Building a superpotential for a hollow Gaussian well, one function at a time

In the continuum in three dimensions, H = −∇² + V(r) (ħ = 1, mass ½), with V(r) = −200r²e^(−r²). Bound the lowest level E with ℓ = 3 and with ℓ = 6 by factorizing H. Errors are relative to the binding energy.

Bounds are rounded outwards (lower ones down, upper ones up). Errors come from the printed numbers, unless stated otherwise.

For ℓ = 3 and any φ(r), let A = d/dr − 4/r + φ. On reduced radial functions H = A†A + L, where L = V + φ′ + 8φ/r − φ², so E ≥ inf L (Barta), as A†A ≥ 0. If the solution of Au = 0 has a finite norm and energy, it gives the upper bound ⟨L⟩. Maximizing inf L is a convex problem. Of 27 candidate terms, each step adds the one that does best and can be rounded and proved in interval arithmetic, with near ties going to the shorter formula. A few of the others, picked by rank, are compared with it, using unrounded and uncertified optima. The tables give each step's bounds, L at a few radii, and the time to round and prove the lower bound. Errors are measured from the middle of the node count's interval.

1. Alone, r e^(−0.04r²) leaves an error of 11%. Using r/(25 + r²) instead would make it 1.1 times as large, and using r e^(−0.2r) instead would make it 1.1 times as large. With φ = 4r e^(−0.04r²), L = 36e^(−0.04r²) − 0.32r²e^(−0.04r²) − 16r²e^(−0.08r²) − 200r²e^(−r²) ≥ −55.9, tightest at r ≈ 1.1.
2. Adding r e^(−2r) removes 16% of the error. That gain would be 85% as large with r/(0.25 + r²), under 1% with 1/√r and under 1% with a constant. With φ = 4r e^(−0.04r²) − 9r e^(−2r), L = 36e^(−0.04r²) − 0.32r²e^(−0.04r²) − 16r²e^(−0.08r²) − 81e^(−2r) + 18r e^(−2r) + 72r²e^(−r(2 + 0.04r)) − 81r²e^(−4r) − 200r²e^(−r²) ≥ −55, tightest at r ≈ 1.0 and 3.9.
3. Adding e^(−0.2r) removes 97% of the error. That gain would be 99% as large with 1/(5 + r), 21% with r e^(−0.5r) and under 1% with 1/r. With φ = −1.5r e^(−0.04r²) − 101r e^(−2r) + 21.854e^(−0.2r), φ′ = (0.12r² − 1.5)e^(−0.04r²) + 101(2r − 1)e^(−2r) − 4.3708e^(−0.2r) and L ≥ −50.35, tightest at r ≈ 0.87 and 1.2.

A validated node count gives −50.200 < E < −50.199.
step | lower | error | upper | error | L(0.6) | L(0.9) | L(1.1) | L(1.3) | L(2) | time
1 | −55.9 | 11% | u ∉ L² | – | −20.5 | −49.6 | −55.8 | −52.8 | −31.5 | 10 ms
2 | −55 | 9.6% | u ∉ L² | – | −36.6 | −52.8 | −54.6 | −49.4 | −28.0 | 40 ms
3 | −50.35 | 0.30% | u ∉ L² | – | −46.28 | −50.33 | −50.31 | −50.32 | −49.77 | 70 ms

Refitting without one term multiplies the final unrounded error by 6.1 (r e^(−0.04r²)), 40 (r e^(−2r)) and 33 (e^(−0.2r)). At step 3 the dual optimum (uncertified), the lowest-energy distribution that these terms can't rule out, puts probabilities 0.355, 0.633 and 0.012 at r ≈ 0.857, 1.24 and 2.31. Its ⟨r⟩ ≈ 1.12 and ⟨V⟩ ≈ −66.9 compare with the true 1.12 and −66.8.

For ℓ = 6, L = V + φ′ + 14φ/r − φ².

1. Alone, r/(4 + r²) leaves an error of 19%. Using r e^(−0.5r) instead would make it 1.1 times as large, and using r e^(−0.25r²) instead would make it 1.2 times as large. With φ = 26r/(4 + r²), L = 390/(4 + r²) − 728r²/(4 + r²)² − 200r²e^(−r²) ≥ −32.2, tightest at r ≈ 1.2. Here u = r⁷ (4 + r²)⁻¹³.
2. Adding r e^(−r²) removes 85% of the error. That gain would be 66% as large with r/(1 + r²). With φ = 34.6r/(4 + r²) − 8.2r e^(−r²), L = 519/(4 + r²) − 1266.36r²/(4 + r²)² − 123e^(−r²) − 183.6r²e^(−r²) + 567.44r²e^(−r²)/(4 + r²) − 67.24r²e^(−2r²) ≥ −27.86, tightest at r ≈ 1.2. Here u = r⁷ (4 + r²)^(−17.3) exp(−4.1e^(−r²)).
3. Adding r/√(1 + r²) removes 96% of the error. That gain would be 99% as large with r e^(−0.2r). With φ = 54r/(4 + r²) − 9.15r e^(−r²) − 5.198r/√(1 + r²), φ′ = −54(2 + r)(r − 2)/(4 + r²)² + 9.15(2r² − 1)e^(−r²) − 5.198/(1 + r²)^(3/2) and L ≥ −27.104, tightest at r ≈ 1.1 and 1.5.

A validated node count gives −27.0693 < E < −27.0692.
step | lower | error | upper | error | L(0.8) | L(1.1) | L(1.3) | L(1.5) | L(2) | time
1 | −32.2 | 19% | −25.6 | 5.4% | −5.1 | −29.8 | −31.8 | −27.0 | −11.4 | 10 ms
2 | −27.86 | 2.9% | −27.048 | 0.079% | −23.30 | −27.70 | −27.61 | −26.56 | −24.87 | 50 ms
3 | −27.104 | 0.13% | u ∉ L² | – | −26.485 | −27.101 | −27.087 | −27.104 | −26.850 | 0.1 s

At step 2 the dual optimum (uncertified), the lowest-energy distribution that these terms can't rule out, puts probabilities 0.86 and 0.14 at r ≈ 1.18 and 3.05. Its ⟨r⟩ ≈ 1.44 and ⟨V⟩ ≈ −59.5 compare with the true 1.27 and −61.1.